Is Seidl's plan optimal for two electrons with a softened Coulomb repulsion?

On a continuous line, the unit cells from x = 0 to 5 have constant densities ρ = A 0.4, B 0.3, C 0.6, D 0.5, E 0.2. Pairs at distance d repel with w = 1/√(d² + 4). V is the least mean repulsion of any plan, a joint distribution of the 2 positions with density ρ.

Bounds on V are rounded outwards (lower ones down, upper ones up), and percentages come from the printed numbers. Numbers after “at least” are rounded down, and those after “within” up, as is the constant κ.

With ∫xρ = 4.8 and ∫x²ρ ≈ 14.87, the mean d² of a pair is at most 2(14.87 − 23.04/2) = 6.70, which would need a fixed centre of mass. As w is falling and convex in d², V ≥ 0.305.

The running totals of ρ are 0.4, 0.7, 1.3, 1.8, 2. Seidl's plan puts particles where they reach t and t + 1, for t uniform in (0, 1), moving linearly through
t | positions | repulsion, at the unrounded positions
0 | 0, 2.5 | 0.312
0.3 | 0.75, 3 | 0.332
0.4 | 1, 3.2 | 0.336
0.7 | 2, 3.8 | 0.372
0.8 | 2.17, 4 | 0.369
1 | 2.5, 5 | 0.312
Integrating over t gives V ≤ 0.3411033. The plan would be optimal if w were convex in d, but w is concave below d ≈ 1.41. The tangent at d = 2.55 stays under w down to 0, and using it on that stretch makes w convex and gives V ≥ 0.3385382. The two differ because neighbours come within 1.80.

A plan on cell centres becomes a continuous one, with the same distances, when all particles slide together across their cells. This one gives V ≤ 0.3518:
probability | cells | d | repulsion, rounded
0.4 | AD | 3 | 0.2774
0.1 | BD | 2 | 0.3536
0.2 | BE | 3 | 0.2774
0.3 | CC | 0 | 0.5000

For a lower bound, take any plan and round each coordinate up or down at random, independently and without bias, to a mesh of spacing h. That adds a variance of h²/6 on average, so if w″ ≤ κ the repulsion rises by at most κh²/6 for each pair. Here w″ peaks at d² = 6, and κ = 0.0253 suffices. Whatever the plan, each cell's weight goes equally to its ends, giving node occupations m. So for any potential u on the nodes, the rounded plan costs at least the mesh bound, Σmu + min(repulsion − Σu), minimized over all their configurations. For h = 1, with an optimal u rounded:
x = 0, 1, 2, 3, 4, 5: m = 0.2, 0.35, 0.45, 0.55, 0.35, 0.1; u = 0.0702, 0.1464, 0.2226, 0.1524, 0.0762, 0
Rounded down, Σmu is 0.27594 and the minimum is 0.05475, with particles at 0 and 3.

Finer meshes, with upper bounds from sliding plans across cells of side h (the best of which stands for V in gap/V), give
h | nodes | mesh bound | κh²/6, rounded up | V ≥ | V ≤ | gap/V | time
1 | 6 | 0.3306 | 0.0043 | 0.3263 | 0.3518 | 7.5% | 0.01 s
1/2 | 11 | 0.3395 | 0.0011 | 0.3384 | 0.3418 | 1.0% | <0.01 s
1/4 | 21 | 0.33975 | 0.00027 | 0.33948 | 0.34094 | 0.43% | 0.01 s
1/8 | 41 | 0.340232 | 0.000066 | 0.340166 | 0.340321 | 0.046% | 0.02 s
1/16 | 81 | 0.340253 | 0.000017 | 0.340236 | 0.340276 | 0.012% | 0.03 s
1/32 | 161 | 0.3402573 | 0.0000042 | 0.3402531 | 0.3402638 | 0.0031% | 0.08 s

In the finest mesh plan, particles come as close as 0.031, and the centre of mass has variance 0.43, against 0.51 in Seidl's. A particle's mean distance to its nearest neighbour, by its cell, is (uncertified)
cell | A | B | C | D | E
Seidl's plan | 2.34 | 2.00 | 2.21 | 2.01 | 2.17
mesh plan | 2.47 | 2.15 | 1.83 | 2.23 | 2.29

The best of these bounds are 0.3402531 ≤ V ≤ 0.3402638, so Seidl's plan is too high by at least 0.24%. Changing the range in w = 1/√(d² + s), and taking the better of the mesh h = 1/16 and the bounds from Seidl's plan:
s | V ≥ | V ≤ | Seidl's plan | which is
0.25 | 0.4571 | 0.4572 | 0.4572 | optimal, as the tangent at d = 0.64 leaves w unchanged at all its distances
1 | 0.4243 | 0.4244 | 0.4244 | optimal, as the tangent at d = 1.28 leaves w unchanged at all its distances
9 | 0.2672 | 0.2673 | 0.2710 | too high by at least 1.3%
36 | 0.15446 | 0.15448 | 0.15684 | too high by at least 1.5%